A particle in a convex heptagon

The vertices are A(0, 0), B(2, 1), C(7, 4), D(4, 7), E(2, 7), F(1, 6) and G(0, 2). Bound the lowest eigenvalue λ of the continuum −∇² with hard walls.

Bounds are rounded outwards (lower ones down, upper ones up), and mean energies are rounded up. Gaps and errors come from the printed bounds.

Each side has a linear function d that vanishes on it, and a point's distance from it is d/|∇d|.

side | function | length | value at (3, 4) | length/distance
AB | d₁ = 2y − x | √5 | 5 | 1
BC | d₂ = 5y + 1 − 3x | √34 | 12 | 17/6
CD | d₃ = 11 − x − y | 3√2 | 4 | 3/2
DE | d₄ = 7 − y | 2 | 3 | 2/3
EF | d₅ = x + 5 − y | √2 | 4 | 1/2
FG | d₆ = 4x + 2 − y | √17 | 10 | 17/10
GA | d₇ = x | 2 | 3 | 2/3

The area is S = 27.5, the perimeter P = 21.847, and the last column adds up to Q = 8.8667. As 5d₂ + 17d₃ + 8d₆ = 208, the inradius is R ≤ 208/(5√34 + 17√2 + 8√17) ≤ 2.414. With j = 2.4048255… the first zero of J₀, the classical inequalities for convex regions give:

name | inequality | bound
Hersch | λ ≥ (π/2R)² | 0.4234
Makai | λ ≥ (πP/4S)² | 0.3893
Faber–Krahn | λ ≥ πj²/S | 0.6606
Pólya–Szegő | λ ≤ j²Q/2S | 0.9324
Pólya | λ ≤ (πP/2S)² | 1.558

Next, |∇ψ|² = (4/21)(∂xψ − 2∂yψ)² + (1/6)(∂xψ + ∂yψ)² + (1/14)(3∂xψ + ∂yψ)². The longest chords in these directions are (30/13)×(1, −2) (between E and (56/13, 31/13)), (11/2)×(1, 1) (between A and (11/2, 11/2)) and (7/3)×(3, 1) (between C and (0, 5/3)). On a chord t×v, the squared derivative along v costs at least π²/t², so λ ≥ π²(169/4725 + 2/363 + 9/686) ≥ 0.5368.

Barta's bound is the infimum of −∇²φ/φ for a positive φ. With φ = d₂ d₃ d₅^0.4 d₆^0.6 d₇^0.4 that ratio is

0.48/d₅² + 4.08/d₆² + 0.24/d₇² + 4/(d₂d₃) + 6.4/(d₂d₅) + 20.4/(d₂d₆) + 2.4/(d₂d₇) + 3.6/(d₃d₆) + 0.8/(d₃d₇) − 2.4/(d₅d₆) − 0.32/(d₅d₇) − 1.92/(d₆d₇).

Exact Bernstein coefficients on 16 triangles show it to be at least 0.53. At (2.8, 4.6), where d = (6.4, 15.6, 3.6, 2.4, 3.2, 8.6, 2.8), it is 0.5321. This bound is below Faber–Krahn's.

Crouzeix–Raviart elements prove λ₂ ≥ 1.63, so Temple's bound is mean − variance/(1.63 − mean). The trial states are d₁d₂d₃d₄d₅d₆d₇ times a polynomial. The mean energy and variance below belong to the polynomial that is best for Temple, and Rayleigh's upper bound has its own.

degree | terms | mean | variance | Temple | Rayleigh | gap/Rayleigh | time
0 | 1 | 0.9619 | 0.989 | no bound | 0.9619 | – | 7 ms
1 | 3 | 0.9312 | 0.722 | no bound | 0.8995 | – | 7 ms
2 | 6 | 0.8967 | 0.52027 | 0.1872 | 0.8267 | 77% | 10 ms
4 | 15 | 0.8923 | 0.4234 | 0.3183 | 0.7958 | 60% | 20 ms
6 | 28 | 0.8902 | 0.317 | 0.4617 | 0.7866 | 41% | 30 ms
8 | 45 | 0.8893 | 0.2369 | 0.5694 | 0.7835 | 27% | 40 ms

Lehmann–Goerisch with 1071 quintic finite-element functions gives 0.7812159 ≤ λ ≤ 0.7812167. Measured from the latter, Temple's error at degree 8 is about 93 times Rayleigh's. At B, with 175.6°, ψ grows as r^1.03, but these polynomials as r².